Temple's inequality for a quartic-plus-sextic potential on the line

(a) A particle on the line has H = −d²/dx² + V with V = 2x⁶ − 2x⁴ (ħ²/2m = 1). E₀ is its lowest energy. Enclose E₀ from the mean and variance of H in simple states, with a proved bound on the next level.
(b) As in (a), with V = 4x⁶ − 2x⁴.

Bounds are rounded outwards (lower ones down, upper ones up), and energy variances are rounded up. Gaps and percentages come from the rounded numbers as printed.

(a) The ground state has no node, so work among even states. By symmetry all formulas are written for x > 0.

Let E₁ be the next level in this sector. The harmonic potential V₀ = 4x² has levels eₙ = 2(4n + 1). Since
  V − V₀ + 17/4 = 2x⁶ − 2x⁴ − 4x² + 17/4 = 2x²(x² − 5/4)² + 3(x² − 19/16)² + 5/256 ≥ 0
min–max gives E₁ ≥ 10 − 17/4 = 23/4.

If E₁ ≥ ρ, then (H − E₀)(H − ρ) ≥ 0, so a state of mean energy η < ρ and variance σ² gives Temple's bounds η − σ²/(ρ − η) ≤ E₀ ≤ η. Take ρ = 23/4.

For ψ = φ = e^(−5x²/4), (H − 5/2)ψ = (2x⁶ − 2x⁴ − 25x²/4)φ. Averaging over the normalized φ², ⟨xⁿ⁺²⟩/⟨xⁿ⟩ = (n + 1)/5, so ⟨x²⟩ = 1/5, ⟨x⁴⟩ = 3/25, ⟨x⁶⟩ = 3/25, ⟨x⁸⟩ = 21/125, ⟨x¹⁰⟩ = 189/625 and ⟨x¹²⟩ = 2079/3125. Then
  (ψ, (H − 5/2)ψ) = ⟨2x⁶ − 2x⁴ − 25x²/4⟩ = 6/25 − 6/25 − 5/4 = −5/4
  ‖(H − 5/2)ψ‖² = ⟨4x¹² − 8x¹⁰ − 21x⁸ + 25x⁶ + 625x⁴/16⟩ = 8316/3125 − 1512/625 − 441/125 + 3 + 75/16 = 220071/50000
so η = 5/2 − 5/4 = 5/4 and σ² = 220071/50000 − (5/4)² < 2.84. Thus E₀ ≥ 5/4 − 2.84/(23/4 − 5/4) = 557/900 > 0.618.

For ψ = (1 + x²)φ with φ = e^(−3x²/2), (H − 1)ψ = (2x⁸ − 11x⁴ + 5x²)φ. Averaging over the normalized φ², ⟨xⁿ⁺²⟩/⟨xⁿ⟩ = (n + 1)/6, so ⟨x²⟩ = 1/6, ⟨x⁴⟩ = 1/12, ⟨x⁶⟩ = 5/72, ⟨x⁸⟩ = 35/432, ⟨x¹⁰⟩ = 35/288, ⟨x¹²⟩ = 385/1728 and ⟨x¹⁶⟩ = 25025/20736. Then
  ‖ψ‖² = ⟨x⁴ + 2x² + 1⟩ = 1/12 + 1/3 + 1 = 17/12
  (ψ, (H − 1)ψ) = ⟨2x¹⁰ + 2x⁸ − 11x⁶ − 6x⁴ + 5x²⟩ = 35/144 + 35/216 − 55/72 − 1/2 + 5/6 = −11/432
  ‖(H − 1)ψ‖² = ⟨4x¹⁶ − 44x¹² + 20x¹⁰ + 121x⁸ − 110x⁶ + 25x⁴⟩ = 25025/5184 − 4235/432 + 175/72 + 4235/432 − 275/36 + 25/12 = 8825/5184
so η = 1 + (−11/432)/(17/12) = 601/612 and σ² = (8825/5184)/(17/12) − (11/612)² < 1.21. Thus E₀ ≥ 601/612 − 1.21/(23/4 − 601/612) > 0.728.

So 0.728 ≤ E₀ ≤ 0.983, a gap of 21% of the zero-point energy (1.23). Numerically (uncertified) E₀ ≈ 0.9317. On the same scale the lower bounds 0.618 and 0.728 miss it by 26% and 17%, and the upper bounds 1.250 and 0.983 by 26% and 4.2%. Weinstein's η − σ, which is first order in σ, gives only E₀ ≥ −0.118 for the last state.

(b) The harmonic potential V₀ = 9x² has levels eₙ = 3(4n + 1). Since
  V − V₀ + 57/8 = 4x⁶ − 2x⁴ − 9x² + 57/8 = (x² − 1)²(4x² + 4) + 2(x² − 5/4)² ≥ 0
min–max gives E₁ ≥ 15 − 57/8 = 63/8.

Take ρ = 63/8.

For ψ = φ = e^(−3x²/2), (H − 3)ψ = (4x⁶ − 2x⁴ − 9x²)φ. Averaging over the normalized φ², ⟨xⁿ⁺²⟩/⟨xⁿ⟩ = (n + 1)/6, so ⟨x²⟩ = 1/6, ⟨x⁴⟩ = 1/12, ⟨x⁶⟩ = 5/72, ⟨x⁸⟩ = 35/432, ⟨x¹⁰⟩ = 35/288 and ⟨x¹²⟩ = 385/1728. Then
  (ψ, (H − 3)ψ) = ⟨4x⁶ − 2x⁴ − 9x²⟩ = 5/18 − 1/6 − 3/2 = −25/18
  ‖(H − 3)ψ‖² = ⟨16x¹² − 16x¹⁰ − 68x⁸ + 36x⁶ + 81x⁴⟩ = 385/108 − 35/18 − 595/108 + 5/2 + 27/4 = 193/36
so η = 3 − 25/18 = 29/18 and σ² = 193/36 − (25/18)² = 278/81. Thus E₀ ≥ 29/18 − (278/81)/(63/8 − 29/18) = 959/902 > 1.06.

So 1.06 ≤ E₀ ≤ 1.62, a gap of 39% of the zero-point energy (1.42). Numerically (uncertified) E₀ ≈ 1.344. On the same scale the lower bound misses it by 20%, and the upper by 19%. Weinstein's η − σ, which is first order in σ, gives only E₀ ≥ −0.25 for this state.